Hydrogen at the focus of a hard spheroid

Let r₁ and r₂ be the distances from z = −0.25 and z = 0.25 on the axis. An electron is kept to r₁ + r₂ < 1.5, with ψ = 0 on the boundary and H = −½∇² − 1/r₂, in atomic units. Enclose E, the lowest level with L_z = 2, in the 3D continuum.

Bounds are rounded outwards (lower ones down, upper ones up), as are the least and greatest ratios before they are added. Gaps come from the printed numbers.

Removing the wall gives E ≥ −1/18. The ball of radius 0.5 about the nucleus fits inside, so a local-energy bound in it gives E ≤ 63.17. The ball of radius 1 contains the cavity, so a local-energy bound in it gives E ≥ 14.96746.

With ξ, η = (r₁ ± r₂)/0.5 and ψ = (x + iy)² f(ξ)g(η), 2r₁r₂(H − ε)ψ/ψ = α(ξ) + β(η), where
  αf = (1 − ξ²)f″ − 6ξf′ − (0.125εξ² + ½ξ)f,
  βg = (η² − 1)g″ + 6ηg′ + (0.125εη² − ½η)g.
For positive f and g that vanish at the wall, min α + min β ≥ 0 proves E ≥ ε, and max α + max β ≤ 0 proves E ≤ ε, since (H − ε)ψ/ψ then has one sign (Barta). Put ξ = 1 + 2t in f and η = 1 − 2t in g, with derivatives in t from now on. When a quotient's numerator and denominator are expanded in t^j(1 − t)^(n − j), it is a weighted mean of the ratios of their coefficients.

At ε = 30:
  αf = −(t + t²)f″ − (3 + 6t)f′ − (4.25 + 16t + 15t²)f, and a finite α needs f″(1) = −(9/2)f′(1),
  f = (1 − t)(13 − 4t − 10t² + 4t³ + 2t⁴ − t⁵) = 13 − 17t − 6t² + 14t³ − 2t⁴ − 3t⁵ + t⁶,
  α = (−4.25 + 10t − 13.5t² − 10t³ + 41.5t⁴ − 21.75t⁵ − 14t⁶ + 15t⁷)/(13 − 4t − 10t² + 4t³ + 2t⁴ − t⁵),
  with ratios −4.25/13 ≈ −0.327, −19.75/87 ≈ −0.227, −42.75/239 ≈ −0.179, −76.25/349 ≈ −0.218, −82.25/293 ≈ −0.281, −31.5/142 ≈ −0.222, −10.25/37 ≈ −0.277, 3/4 ≈ 0.750.
  βg = −(t − t²)g″ − (3 − 6t)g′ + (3.25 − 14t + 15t²)g,
  g = 7 + 6t − 5t² − 5t³ + 3t⁴,
  β = (4.75 − 2.5t + 9.75t² − 48.25t³ + 112.75t⁴ − 117t⁵ + 45t⁶)/(7 + 6t − 5t² − 5t³ + 3t⁴),
  with ratios 4.75/7 ≈ 0.679, 26/48 ≈ 0.542, 68.5/130 ≈ 0.527, 60.75/175 ≈ 0.347, 72.75/123 ≈ 0.591, 18.75/43 ≈ 0.436, 4.5/6 ≈ 0.750.
Since −0.33 + 0.34 > 0, E ≥ 30.

At ε = 32:
  αf = −(t + t²)f″ − (3 + 6t)f′ − (4.5 + 17t + 16t²)f,
  f = (1 − t)(12 − t − 14t² + 8t³ − t⁴) = 12 − 13t − 13t² + 22t³ − 9t⁴ + t⁵,
  α = (−15 + 21.5t − 39t² − 21t³ + 142.5t⁴ − 111t⁵ + 16t⁶)/(12 − t − 14t² + 8t³ − t⁴),
  with ratios −15/12 ≈ −1.250, −68.5/71 ≈ −0.965, −156.5/161 ≈ −0.972, −262/182 ≈ −1.440, −164.5/109 ≈ −1.509, −27.5/33 ≈ −0.833, −6/4 ≈ −1.500.
  βg = −(t − t²)g″ − (3 − 6t)g′ + (3.5 − 15t + 16t²)g,
  g = 6 + 6t − 6t² − 3t³ + 2t⁴,
  β = (3 + 15t − 54t² + 55.5t³ + 28t⁴ − 78t⁵ + 32t⁶)/(6 + 6t − 6t² − 3t³ + 2t⁴),
  with ratios 3/6 ≈ 0.500, 33/42 ≈ 0.786, 66/114 ≈ 0.579, 49.5/153 ≈ 0.324, 65.5/107 ≈ 0.612, 21.5/37 ≈ 0.581, 1.5/5 ≈ 0.300.
Since −0.83 + 0.79 < 0, E ≤ 32.

Polynomials fitted to flatten α and β do better, and are checked exactly. Numerical solutions guide the fits and each ε. The ranges are taken at ε ≈ E, and gaps are relative to the rise 30.7 above the free level. Degree 3 gave no enclosure.
degree | range of α | range of β | lower | upper | relative gap | seconds
2 | 13 | 0.43 | 28 | 59 | 1.0 | 0.1
4 | 0.60 | 0.015 | 29.9 | 31.4 | 0.049 | 0.1
6 | 0.013 | 2.9e-4 | 30.604 | 30.634 | 9.8e-4 | 0.1
8 | 1.7e-4 | 3.4e-6 | 30.61860 | 30.61900 | 1.3e-5 | 0.1
11 | 1.5e-7 | 5.4e-9 | 30.61879800 | 30.61879835 | 1.1e-8 | 0.2
15 | 2.5e-12 | 9.1e-14 | 30.618798171851 | 30.618798171862 | 3.6e-13 | 0.5
α and β approach the separation constants −0.5154 and 0.5154 (uncertified).

Scaling the wall and both foci together:
focus's z | lower | upper
0.175 | 63.758739 | 63.758740
0.225 | 38.057706 | 38.057707
0.25 | 30.618798 | 30.618799
0.35 | 15.196000 | 15.196001